Is the CCSD density matrix that of any state? Chloroethylene (H₂CCHCl) with its H1–C1–C2–Cl dihedral at 90°, (8e, 8o)

The model geometry is planar Cs, with these bond lengths in Å: C1–C2 1.32; C2–Cl 1.72; C1–H1 1.08; C1–H2 1.08; C2–H3 1.08. Angles: Cl–C2–C1 123°, H1–C1–C2 120°, H2–C1–C2 122°, H3–C2–C1 124°. Dihedral: H1–C1–C2–Cl 180°. From there the two halves turn rigidly about C1–C2, until the dihedral H1–C1–C2–Cl is 90°. H is the Coulomb Hamiltonian of 8 electrons in the 8 natural orbitals of a singlet CASSCF/cc-pVDZ solution, with 12 inner orbitals kept full. This finite model is defined by its integrals in double precision, and its lower bounds say nothing about the continuum.

Orbitals (main atomic weights):
1: σ(C1–C2); C1 2p 36%, C2 2p 27%, C2 2s 22%
2: σ(C2–H3); H3 1s 40%, C2 2p 38%
3: σ(C2–Cl); Cl 3p 57%, C2 2p 31%
4: nonbonding; C1 2p 45%, C2 2p 43%
5: nonbonding; C2 2p 45%, C1 2p 43%
6: σ*(C2–Cl); Cl 3p 31%, C2 2s 29%, C2 2p 23%
7: σ*(C2–H3); H3 1s 46%, C2 2p 35%
8: σ*(C1–C2); C2 2p 33%, C1 2s 25%, C1 2p 22%

The determinant Φ with occupations |22220000⟩ lies at −536.7695 hartree. E is H's lowest singlet eigenvalue, in millihartree (mEh) from there, and −E will be called the correlation energy. Which positivity conditions do the CCSD moments break, and does that take the CCSD energy below E?

Energy bounds are rounded outwards (lower ones down, upper ones up), and the Hartree–Fock, MP2, CCSD and CCSD(T) energies towards E. The bounds' gaps, and the percentages that follow, come from the printed numbers.

⟨H⟩ is linear in the one- and two-electron density matrices (the moments), so its minimum under conditions that every state obeys is a lower bound, here certified in interval arithmetic. The minimizing moments are called the optimum. With annihilators a, occupations n = a†a and their total N, ⟨B†B⟩ ≥ 0 for any linear combination B of monomials aa (D), a†a† (Q) or a†a (G). For aaa (T1) or a†aa (T2), the three-electron terms cancel in ⟨B†B + BB†⟩ ≥ 0. The moments are spin-invariant, and obey the sum rules ⟨X(N − 8)⟩ = ⟨XS_z⟩ = 0 for X = 1 or a†a.

Full CI (1,764 singlet functions) gives a state Ψ with the leading weights |22220000⟩ 0.480, |22202000⟩ 0.478, |22111100⟩ 0.0052, |12211001⟩ 0.0038, |22020200⟩ 0.0035, |22002200⟩ 0.0035. Ψ proves E ≤ −161.715 and is numerically exact, so a lower bound's gap to that is its own slack. MP2, CCSD (iterated from the CISD amplitudes) and CCSD(T) are floating-point values for the same H, on the restricted Hartree–Fock solution that Φ relaxes to. Its HOMO–LUMO gap is 0.31 hartree. In mEh from Φ, it lies at −5.124, MP2 at −80.039, CCSD at −161.165 and CCSD(T) at −167.679.

The CCSD moments are symmetrized matrix elements between its left (Λ) and right states. They obey the sum rules and give its energy, but since the two states differ, squares need not be positive. Like the optima, they are uncertified. In this selection, n with no arrow counts both spins.
rounded mean of | Ψ | CCSD | DQG+T1+T2 | DQG
n₁ | 1.985 | 1.984 | 1.984 | 1.979
n₂ | 1.978 | 1.977 | 1.977 | 1.971
n₃ | 1.971 | 1.970 | 1.971 | 1.967
n₄ | 1.002 | 0.957 | 1.002 | 1.002
n₅ | 0.998 | 1.043 | 0.998 | 0.997
n₆ | 0.030 | 0.031 | 0.031 | 0.037
n₇ | 0.022 | 0.022 | 0.022 | 0.027
n₈ | 0.014 | 0.015 | 0.015 | 0.020
a†₅↑a†₅↓a₄↓a₄↑ | −0.491 | −0.490 | −0.491 | −0.491
a†₆↑a†₆↓a₃↓a₃↑ | −0.084 | −0.084 | −0.084 | −0.098
a†₇↑a†₇↓a₂↓a₂↑ | −0.067 | −0.067 | −0.067 | −0.079

An eigenvalue is the least value of a condition's mean square over B with coefficients of norm 1. For the CCSD moments:
condition | eigenvalue | its operator B
D | −0.0019 | 0.64 a₄↓a₄↑ + 0.58 a₅↓a₅↑ + 0.32 a₅↓a₄↑ − 0.32 a₅↑a₄↓ − 0.16 a₆↓a₆↑ + …
Q | −0.0022 | 0.61 a†₅↑a†₅↓ + 0.56 a†₄↑a†₄↓ − 0.34 a†₄↑a†₅↓ + 0.34 a†₄↓a†₅↑ − 0.14 a†₃↑a†₃↓ + …
G | −0.0030 | 0.43 a†₅↑a₄↑ + 0.43 a†₅↓a₄↓ + 0.40 a†₄↑a₅↑ + 0.40 a†₄↓a₅↓ − 0.25 a†₁↑a₈↑ + …
T1 | −0.0034 | 0.49 a₄↓a₄↑a₃↑ + 0.46 a₅↓a₅↑a₃↑ + 0.42 a₆↑a₅↓a₅↑ + 0.38 a₆↑a₄↓a₄↑ − 0.29 a₆↑a₅↓a₄↑ + …
T2 | −0.012 | 0.59 a†₄↓a₅↓a₅↑ − 0.43 n₅↓a₄↑ − 0.42 n₅↑a₄↑ + 0.33 n₄↓a₄↑ − 0.18 n₆↓a₄↑ + …

CCSD violates D, for example on orbitals 4, 5 [nonbonding]. Take B₁ = a₅↓a₅↑ and B₂ = a₄↓a₄↑.
rounded mean of | Ψ | CCSD
B₁†B₁ = n₅↑n₅↓ | 0.4907 | 0.5106
B₂†B₂ = n₄↑n₄↓ | 0.4925 | 0.4681
B₁†B₂ = a†₅↑a†₅↓a₄↓a₄↑ | −0.4910 | −0.4903
In the last column the cross term's size exceeds the Cauchy–Schwarz limit √(0.5106×0.4681) = 0.4889. For B = B₁ + B₂, ⟨B†B⟩ = 0.5106 + 0.4681 − 2×0.4903 = −0.0019, against 0.0012 in Ψ.

CCSD violates Q, for example on orbitals 4, 5 [nonbonding]. Take B₁ = a†₄↑a†₄↓ and B₂ = a†₅↑a†₅↓.
rounded mean of | Ψ | CCSD
B₁†B₁ = (1−n₄↑)(1−n₄↓) = 1 − n₄↑ − n₄↓ + n₄↑n₄↓ | 0.4906 | 0.5106
B₂†B₂ = (1−n₅↑)(1−n₅↓) = 1 − n₅↑ − n₅↓ + n₅↑n₅↓ | 0.4925 | 0.4680
B₁†B₂ = a₄↓a₄↑a†₅↑a†₅↓ = a†₅↑a†₅↓a₄↓a₄↑ | −0.4910 | −0.4903
In the last column the cross term's size exceeds the Cauchy–Schwarz limit √(0.5106×0.4680) = 0.4888. For B = B₁ + B₂, ⟨B†B⟩ = 0.5106 + 0.4680 − 2×0.4903 = −0.0020, against 0.0011 in Ψ.

CCSD violates G, for example on orbitals 3 [σ(C2–Cl)], 4, 5 [nonbonding], 6 [σ*(C2–Cl)] and 7 [σ*(C2–H3)]. Take B₁ = a†₅↑a₃↓, B₂ = a†₄↑a₆↓ and B₃ = a†₄↑a₇↓.
rounded mean of | Ψ | CCSD
B₁†B₁ = n₃↓(1−n₅↑) = n₃↓ − n₃↓n₅↑ | 0.49275 | 0.46437
B₂†B₂ = (1−n₄↑)n₆↓ = n₆↓ − n₄↑n₆↓ | 0.00637 | 0.00043
B₃†B₃ = (1−n₄↑)n₇↓ = n₇↓ − n₄↑n₇↓ | 0.00473 | 0.00025
B₁†B₂ = a†₃↓a₅↑a†₄↑a₆↓ = a†₃↓a†₄↑a₆↓a₅↑ | 0.01619 | 0.01433
B₁†B₃ = a†₃↓a₅↑a†₄↑a₇↓ = a†₃↓a†₄↑a₇↓a₅↑ | −0.00604 | −0.00542
B₂†B₃ = (1 − n₄↑)a†₆↓a₇↓ | 0.00000 | 0.00003
For B = B₁ − 20B₂ + 13B₃, the last column gives ⟨B†B⟩ = 0.46437 + 400×0.00043 + 169×0.00025 − 40×0.01433 − 26×0.00542 − 520×0.00003 = −0.05110, against 3.03548 in Ψ.

CCSD violates T1, for example on orbitals 3 [σ(C2–Cl)] and 4, 5 [nonbonding]. Take B₁ = a₅↓a₅↑a₃↑ and B₂ = a₄↓a₄↑a₃↑ (braces are anticommutators).
rounded mean of | Ψ | CCSD
{B₁†, B₁} = n₃↑n₅↑n₅↓ + (1−n₃↑)(1−n₅↑)(1−n₅↓) = 1 − n₃↑ − n₅↑ − n₅↓ + n₃↑n₅↑ + n₃↑n₅↓ + n₅↑n₅↓ | 0.4904 | 0.5213
{B₂†, B₂} = n₃↑n₄↑n₄↓ + (1−n₃↑)(1−n₄↑)(1−n₄↓) | 0.4922 | 0.4571
{B₁†, B₂} = [n₃↑ + (1−n₃↑)]a†₅↑a†₅↓a₄↓a₄↑ = a†₅↑a†₅↓a₄↓a₄↑ | −0.4910 | −0.4903
In the last column the cross term's size exceeds the Cauchy–Schwarz limit √(0.5213×0.4571) = 0.4881. For B = 8B₁ + 9B₂, ⟨B†B + BB†⟩ = 64×0.5213 + 81×0.4571 − 144×0.4903 = −0.2149, against 0.5498 in Ψ.

CCSD violates T2, for example on orbitals 4, 5 [nonbonding] and 6 [σ*(C2–Cl)]. Take B₁ = a†₆↓a₅↓a₅↑ and B₂ = a†₆↓a₄↓a₄↑.
rounded mean of | Ψ | CCSD
{B₁†, B₁} = n₅↑n₅↓(1−n₆↓) + (1−n₅↑)(1−n₅↓)n₆↓ = n₆↓ + n₅↑n₅↓ − n₅↑n₆↓ − n₅↓n₆↓ | 0.4908 | 0.5218
{B₂†, B₂} = n₄↑n₄↓(1−n₆↓) + (1−n₄↑)(1−n₄↓)n₆↓ | 0.4926 | 0.4569
{B₁†, B₂} = [(1−n₆↓) + n₆↓]a†₅↑a†₅↓a₄↓a₄↑ = a†₅↑a†₅↓a₄↓a₄↑ | −0.4910 | −0.4903
In the last column the cross term's size exceeds the Cauchy–Schwarz limit √(0.5218×0.4569) = 0.4883. For B = 8B₁ + 9B₂, ⟨B†B + BB†⟩ = 64×0.5218 + 81×0.4569 − 144×0.4903 = −0.1991, against 0.6078 in Ψ.

The lower bounds L are:
conditions | L | gap over −E | seconds
DQ | −511.847 | 217% | 0.9
DQG | −180.353 | 12% | 1.1
DQG+T1 | −166.236 | 2.8% | 2.4
DQG+T1+T2 | −162.064 | 0.22% | 26
Each comes with an identity ⟨H⟩ − L = a sum of squares, which holds for any moments that obey the sum rules. Split by condition, the certificates found give, in mEh:
certificate | moments | D | Q | G | T1 | T2 | rounding | ⟨H⟩ − L
DQ | Ψ | 151.424 | 198.707 | – | – | – | 0.001 | 350.132
DQ | CCSD | 151.272 | 199.409 | – | – | – | 0.001 | 350.682
DQG | Ψ | 2.487 | 2.764 | 13.386 | – | – | 0.001 | 18.638
DQG | CCSD | 2.598 | 2.793 | 13.797 | – | – | 0.000 | 19.188
DQG+T1 | Ψ | 0.110 | 0.131 | 1.197 | 3.082 | – | 0.001 | 4.521
DQG+T1 | CCSD | 0.027 | 0.061 | 1.393 | 3.590 | – | 0.000 | 5.071
DQG+T1+T2 | Ψ | 0.008 | 0.013 | 0.051 | 0.022 | 0.254 | 0.001 | 0.349
DQG+T1+T2 | CCSD | −0.020 | −0.046 | 0.095 | 0.015 | 0.854 | 0.001 | 0.899

CCSD is at least 0.550 mEh above E (about 0.34% of −E), although no state has its moments. DQG+T1 already shows that CCSD(T) is below E, and DQG+T1+T2 puts it at least 5.615 mEh below (about 3.5% of −E). MP2 is at least 81.676 mEh above E (about 51% of −E).